Local-energy lower bounds in the triplet M = 0⁺ sector of charges −1, −1, +5 with masses 1, 1, 3 in a plane

Particles 1, 2 and 3 have charges −1, −1, +5 and masses 1, 1, 3, and move in a continuous plane, with 1/r potentials. The first two are identical, with spin ½. With ħ = 1,
H = p₁²/2 + p₂²/2 + p₃²/6 − 5/r₁ − 5/r₂ + 1/r₁₂,
where r₁ and r₂ are measured from particle 3 and p₃ = −p₁ − p₂.
The triplet M = 0⁺ sector has angular momentum 0, even parity under reflection and antisymmetry in the positions of 1 and 2. Its continuum starts at E∞ = −37.5, the 1s energy of the pair (1, 3), whose reduced mass is 0.75. Bound the bottom E₁ of its spectrum from below without knowing any higher level, with gaps relative to the binding energy B = E∞ − E₁.

Bounds and the final range are rounded outwards (lower ends down, upper ends up). Gaps come from the printed numbers.

Barta's inequality. Exchange symmetry forces a node on r₁ = r₂. Take φ = N exp(−S) with N = (r₂² − r₁²), which needn't be normalizable. Writing ψ = φf gives ⟨H⟩ = ∫ |φ|² Σᵢ|∇ᵢf|²/(2mᵢ) + ⟨Hφ/φ⟩, so E₁ is at least the infimum of the local energy Hφ/φ = V + Σᵢ(ΔᵢS − |∇ᵢS|² + 2∇ᵢS·∇ᵢN/N)/(2mᵢ), as the kinetic energy annihilates N. The poles of the potential V cancel if S's slope in each distance is exactly that pair's reduced mass times its attraction, divided by ½ (in a plane) plus the order of N's zero where that pair meets, here 0.75 × 5/0.5 and −0.5 × 1/1.5. That gives S₀ = 7.5r₁ + 7.5r₂ − (1/3)r₁₂ and, with θᵢ the angle at particle i,
Hφ/φ = −676/9 + 2.5 cos θ₁ + 2.5 cos θ₂ − 18.75 cos θ₃ + (20 + 5 cos θ₃)/(r₁ + r₂),
whose last term is positive and vanishes far out. The rest is least on a straight line, since a stationary triangle would need all three cosines' coefficients to share a strict sign. With particle 1, 2 or 3 in the middle it is −3379/36, −3379/36 or −1849/36, so E₁ ≥ −3379/36. Dropping the repulsion and p₃² gives −500/9, which is better. From above, 142 Hylleraas terms give E₁ ≤ −40.4720, which sets the scale B ≈ 2.972.

Cubic corrections. Take S = S₀ + P/(ℓ² + r₁² + r₂²) with ℓ = 2, where the cubic P leaves those slopes unchanged wherever two particles meet. Hφ/φ is concave in P, so the best P solves a convex problem. Its terms were dropped one at a time, always the one least missed on a sample of triangles. The table admits them in the reverse order, and gives the best bound so far:
term added | E₁ ≥ | gap/B
(r₁³ + r₂³) | −63.5 | 7.7
(r₁ + r₂)(r₁r₂ − r₁₂²) | −59.5 | 6.4
r₁₂³ | −53.1 | 4.2
(r₁² + r₂²) | −49.31 | 3.0
r₁₂² | −48.1 | 2.6
[r₁r₂(r₁ + r₂ − r₁₂) + r₁₂(r₁² + r₂²)/2] | −47.33 | 2.3
With all the terms, ℓ = 0.1 gives −57, ℓ = 0.3 gives −52.7 and ℓ = 0.8 gives −48.36.

Certificates. Clearing denominators turns Hφ/φ − E into a polynomial of degree 12, and its Bernstein coefficients are checked to be nonnegative on boxes of size and shape that cover all triangles, however large. With P's coefficients rounded, which can cost a little,
P = −6.8(r₁³ + r₂³) proves E₁ ≥ −63.5;
P = −6.4(r₁³ + r₂³) − 0.3(r₁ + r₂)(r₁r₂ − r₁₂²) proves E₁ ≥ −59.5;
P = −8.6(r₁² + r₂²) + 1.1r₁₂² − 6.7(r₁³ + r₂³) − 2r₁₂³ − 2.9(r₁ + r₂)(r₁r₂ − r₁₂²) proves E₁ ≥ −48.23. On a few triangles, the local energy of S₀ compares as follows with that for the last P, whose three parts use the unrounded slopes:
r₁, r₂, r₁₂ | Hφ/φ for S₀ | S's three slopes | V | terms linear in S | quadratic term | Hφ/φ
0.7, 1.4, 0.7 | −82.0 | 4.07, −0.202, 0.771 | −9.286 | −0.047 | −8.118 | −17.451
0.7, 1.4, 2.1 | −44.2 | 5.49, 0.864, 0.246 | −10.238 | −7.318 | −20.626 | −38.182
0.7, 3.5, 2.8 | −87.9 | 6.42, −1.17, 1.30 | −8.2 | 5.0 | −17.7 | −20.9
0.7, 3.5, 4.2 | −47.8 | 7.99, −0.118, 0.00789 | −8.33 | 4.69 | −42.95 | −46.59
1.4, 7, 7 | −71.8 | 7.57, 0.108, 0.803 | −4.14 | 2.91 | −39.53 | −40.76
2.1, 2.8, 3.5 | −67.5 | 3.22, 0.422, 1.74 | −3.9 | −4.5 | −14.0 | −22.4

What holds the cubic bound down at ℓ = 2. The dual optimum (uncertified) is a distribution over the triangles where Hφ/φ is least, here with r₁ ≤ r₂. Each row merges nearby triangles and shows the heaviest:
weight | r₁, r₂, r₁₂
43% | infinitely large, as 0.01 : 1.00 : 0.99 (flat)
38% | 3.0, 10.9, 13.9 (flat)
19% | ≈ 0, 0.777, 0.777 (flat)
< 1% | all others

Higher degrees. Take S = S₀ + P/(ℓ² + r₁² + r₂²)ⁿ, with P of degree 2n + 1 and ℓ from a coarse scan:
n | coefficients | ℓ | E₁ ≥ | gap/B | seconds
1 | 6 | 2 | −47.33 | 2.3 | 0.3
2 | 23 | 2 | −41.254 | 0.26 | 1
3 | 55 | 1 | −40.601 | 0.043 | 5
4 | 106 | 1 | −40.5003 | 0.0095 | 40
So −40.5003 ≤ E₁ ≤ −40.4720. The binding energy lies between 2.9720 and 3.0003.